First hole band in a continuum model of WSe₂/MoSe₂ at 3.7°

Take a moiré period of 5.1 nm and a mass of 0.43 mₑ, rounded so that a wave p = (h, j), in reciprocal vectors 60° apart, costs 179|p|² = 179(h² + hj + j²) meV. Summing over g = (1, 0), (−1, 1), (0, −1), and with illustrative couplings, one valley's holes see −10 Σ cos(g·r + 140°). K is (1/3, 1/3). With bands E₁(k) ≤ E₂(k) ≤ …, bound the first one's width W and the gap Δ = min E₂ − max E₁.

Bounds not marked as approximate are rounded outwards (lower ones down, upper ones up), scaled squared distances up and margins down. Percentages and bounds on W and Δ come from the printed numbers.

The potential is at least −28.2, so H ≥ 179|p|² − 28.2. Using that on the waves beyond a cutoff, in the Schur complement, gives a lower matrix to set against Ritz's. At Γ and ±K, combine each wave with its turns by 120°, which takes (1, 0) to (−1, 1), and by 240°, weighted by 1, ωᵐ and ω²ᵐ, with ω = exp(2πi/3). H conserves this rotation index m, and the waves with |p|² ≤ 1/3 give these small matrices:

k | m | diagonal entry | lowest level ≤ | with more waves
Γ | 0 | 0 | 0 | [−0.9, −0.8]
Γ | 1 | – | – | [173.7, 173.8]
Γ | 2 | – | – | [173.7, 173.8]
K | 0 | 179/3 − 10 cos 140° ≈ 67.33 | 67.4 | [66.8, 66.9]
K | 1 | 179/3 − 10 cos 260° ≈ 61.403 | 61.5 | [61.2, 61.3]
K | 2 | 179/3 − 10 cos 20° ≈ 50.27 | 50.3 | [49.6, 49.7]

Time reversal gives −K the levels of K, with m = 1 and 2 exchanged. In the whole zone |k| ≤ 1/√3, and one lower matrix serves for all levels below 171 if the omitted waves lie higher:

waves | omitted waves at least | upper − lower for E₁ and E₂ at the corners
13 | 179(√4 − 1/√3)² − 28.2 ≈ 334 | up to about 0.17
19 | 179(√7 − 1/√3)² − 28.2 ≈ 738 | up to about 0.00015

The symmetry k → −k, the rotations and a mirror with complex conjugation leave 1/12 of the zone, a triangle with corners Γ = (0, 0), M = (1/2, 0) and K = (1/3, 1/3). Cut it into cells, and let μ ≤ E₁ be the lower matrix's least eigenvalue. For any point c, μ − 179|k − c|² is concave in k, so its least value at the corners bounds the whole cell. With rounded entries, four triangles give E₁ ≥ −1.1:

corners | μ there | c | 179 × squared distance to c | least difference
Γ, (1/4, 0), (1/12, 1/12) | −0.9, 10.1, 2.8 | Γ | 0, 11.2, 3.8 | −1.1
(1/12, 1/12), (1/4, 0), (1/6, 1/6) | 2.8, 10.1, 13.8 | (1/12, 1/12) | 0, 3.8, 3.8 | 2.8
(1/6, 1/6), M, K | 13.8, 38.6, 49.6 | (1/6, 1/6) | 0, 15.0, 15.0 | 13.8
(1/4, 0), M, (1/6, 1/6) | 10.1, 38.6, 13.8 | (1/4, 0) | 0, 11.2, 3.8 | 10.0

From above, freeze each cell's lowest state at its centre. Its energy is convex in k, so the corners prove E₁ ≤ 56.3:

corners | frozen state's energy there
Γ, M, (1/6, 1/6) | −0.6, 43.4, 13.9
(1/6, 1/6), (1/3, 1/12), (1/4, 1/4) | 14.0, 24.8, 32.1
(1/4, 1/4), (1/3, 1/12), K | 32.1, 25.3, 56.3
(1/3, 1/12), M, K | 26.6, 41.0, 55.3

E₂ is bounded from below like E₁, after adding to the lower matrix a large multiple of the projector on the centre's lowest state, which has rank one. Conversely, E₁ ≤ −0.86091 at Γ, E₁ ≥ 49.65450 at K and E₂ ≤ 49.22732 at M, so Δ ≤ −0.42718 and W ≥ 50.51541. The slack is the distance to that, as a share of it. Now bisect the worst cell repeatedly, each half keeping its parent's bound if that is better. Here the corner values and distances aren't rounded.

triangles, at most | min E₁ ≥ | max E₁ ≤ | min E₂ ≥ | W ≤ | slack | time
4 | −0.9 | 56.3 | 45.1 | 57.2 | 13% | 87 ms
16 | −0.87 | 50.19 | 48.61 | 51.06 | 1.1% | 0.3 s
64 | −0.86136 | 49.65463 | 49.22686 | 50.51599 | 0.0011% | 1.1 s

So 50.51541 ≤ W ≤ 50.51599 and −0.42777 ≤ Δ ≤ −0.42718 meV. The bands overlap in energy, so these bounds don't show that band 1 is separate.

As the amplitude varies from its 10 meV, these are the lowest state's m and the least margin by which it lies below the next:

amplitude | Γ | K | −K
2 | 0, by 177 | 2, by 2.2 | 1, by 2.2
6 | 0, by 173 | 2, by 6.8 | 1, by 6.8
20 | 0, by 164 | 2, by 23 | 1, by 23
60 | 0, by 170 | 2, by 78 | 1, by 78